Thermal correlation of the spin-½ XY ferromagnet on the PtS net at T = 10

The infinite PtS net has sites A, B, C and D in each cell (x,y,z). The bonds are A–B, A–B(−1,0,0), A–D(0,0,−1), A–D(−1,0,−1), B–C, B–C(0,−1,0), C–D, C–D(0,1,0) and their translates, where a bare letter means cell 0. Each site has Pauli matrices X, Y, Z, and H is the sum of −XᵢXⱼ − YᵢYⱼ over bonds. Bound ⟨X₁X₂⟩, where spin 1 is on A and spin 2 is on B, in any equilibrium state at temperature T = 10 that has all of H's symmetries.

Bounds are rounded outwards (lower ones down, upper ones up), unless marked "about". Gaps come from the printed numbers.

In equilibrium no local operator a can lower the free energy, which gives the energy–entropy balance ⟨a†[H,a]⟩/T ≥ ⟨a†a⟩ ln(⟨a†a⟩/⟨aa†⟩). The right side is convex, and so at least its tangent (1 + t)⟨a†a⟩ − c⟨aa†⟩ whenever c ≥ eᵗ.

Number the nearby sites 3 = B(−1,0,0), 4 = D(0,0,−1), 5 = D(−1,0,−1), 6 = A(1,0,0), 7 = C, 8 = C(0,−1,0). Then [H, X₁] = 2iZ₁Y₂ + 2iZ₁Y₃ + 2iZ₁Y₄ + 2iZ₁Y₅ and [H, Z₁] = 2iY₁X₂ − 2iX₁Y₂ + 2iY₁X₃ − 2iX₁Y₃ + 2iY₁X₄ − 2iX₁Y₄ + 2iY₁X₅ − 2iX₁Y₅, and so on. Symmetry, with complex conjugation, reduces the averages needed below to m₁ = ⟨X₁X₂⟩, m₂ = ⟨Z₁Z₂⟩, m₃ = ⟨X₁X₆⟩, m₄ = ⟨X₁X₇⟩, m₅ = ⟨X₂X₃⟩, m₆ = ⟨X₂X₄⟩ and m₇ = ⟨X₂X₅⟩. Each inequality is scaled to whole numbers.

For a lower bound:
a = Z₂ has ⟨a†a⟩ = 1, ⟨aa†⟩ = 1 and ⟨a†[H,a]⟩ = 16m₁, and with t = 0, c = 1 gives m₁ ≥ 0.
So m₁ ≥ 0.

For an upper bound:
a = X₁X₂ + Y₁Y₂ + Z₁Z₂ has ⟨a†a⟩ = 3 − 4m₁ − 2m₂, ⟨aa†⟩ = 3 − 4m₁ − 2m₂ and ⟨a†[H,a]⟩ = 48m₁ − 8m₃ − 16m₄ − 8m₅ − 8m₆ − 8m₇, and with t = 0, c = 1 gives 6m₁ − m₃ − 2m₄ − m₅ − m₆ − m₇ ≥ 0.
a = X₂ + X₁ + iY₁Z₂ + iZ₁Y₂ has ⟨a†a⟩ = 4 + 8m₁ − 4m₂, ⟨aa†⟩ = 4 + 4m₂ and ⟨a†[H,a]⟩ = 8 + 64m₁ − 8m₂ + 8m₃ + 16m₄ + 8m₅ + 8m₆ + 8m₇, and with t = 1/2, c = 5/3 gives 11 − 42m₁ + 89m₂ + 6m₃ + 12m₄ + 6m₅ + 6m₆ + 6m₇ ≥ 0.
a = Z₂ + iX₁Y₂ − iY₁X₂ − Z₁ has ⟨a†a⟩ = 4 + 8m₁ − 4m₂, ⟨aa†⟩ = 4 − 8m₁ − 4m₂ and ⟨a†[H,a]⟩ = 16 + 80m₁ − 16m₂ + 8m₃ + 16m₄ + 8m₅ + 8m₆ + 8m₇, and with t = 1/2, c = 5/3 gives 17 − 130m₁ − 17m₂ + 6m₃ + 12m₄ + 6m₅ + 6m₆ + 6m₇ ≥ 0.
Added with weights 36, 1, 5, these make 96 − 476m₁ + 4m₂ ≥ 0. As no m exceeds 1 in size, m₁ ≤ 25/119, about 0.210.

Imposing this for every a on k connected sites, at 12 equally spaced t up to ±0.6875, with stationarity and positive density matrices on k + 1 sites, is a semidefinite program. Gaps are relative to a 14-site cluster's uncertified 0.099.
k | shapes of k sites | unknown averages | m₁ ≥ | m₁ ≤ | gap | time
1 | 2 | 2 | −0.002 | 1.000 | 1012% | 0.07 s
2 | 1 | 12 | 0.059 | 0.185 | 127% | 0.09 s
3 | 5 | 101 | 0.071 | 0.150 | 80% | 3 s

At k = 3, the range is [−0.641, 0.641] without the balance inequalities, [0.071, 0.515] with only the negative t, [0.062, 0.151] with only the positive t, and [0.070, 0.154] with four t up to ±0.5625. Leaving out stationarity changes neither end by as much as 0.001. At other temperatures, with the t spaced to suit, it is [0.023, 0.028] at T = 40, [0.042, 0.060] at T = 20, [0.102, 0.410] at T = 5 and [0.129, 0.639] at T = 5/2.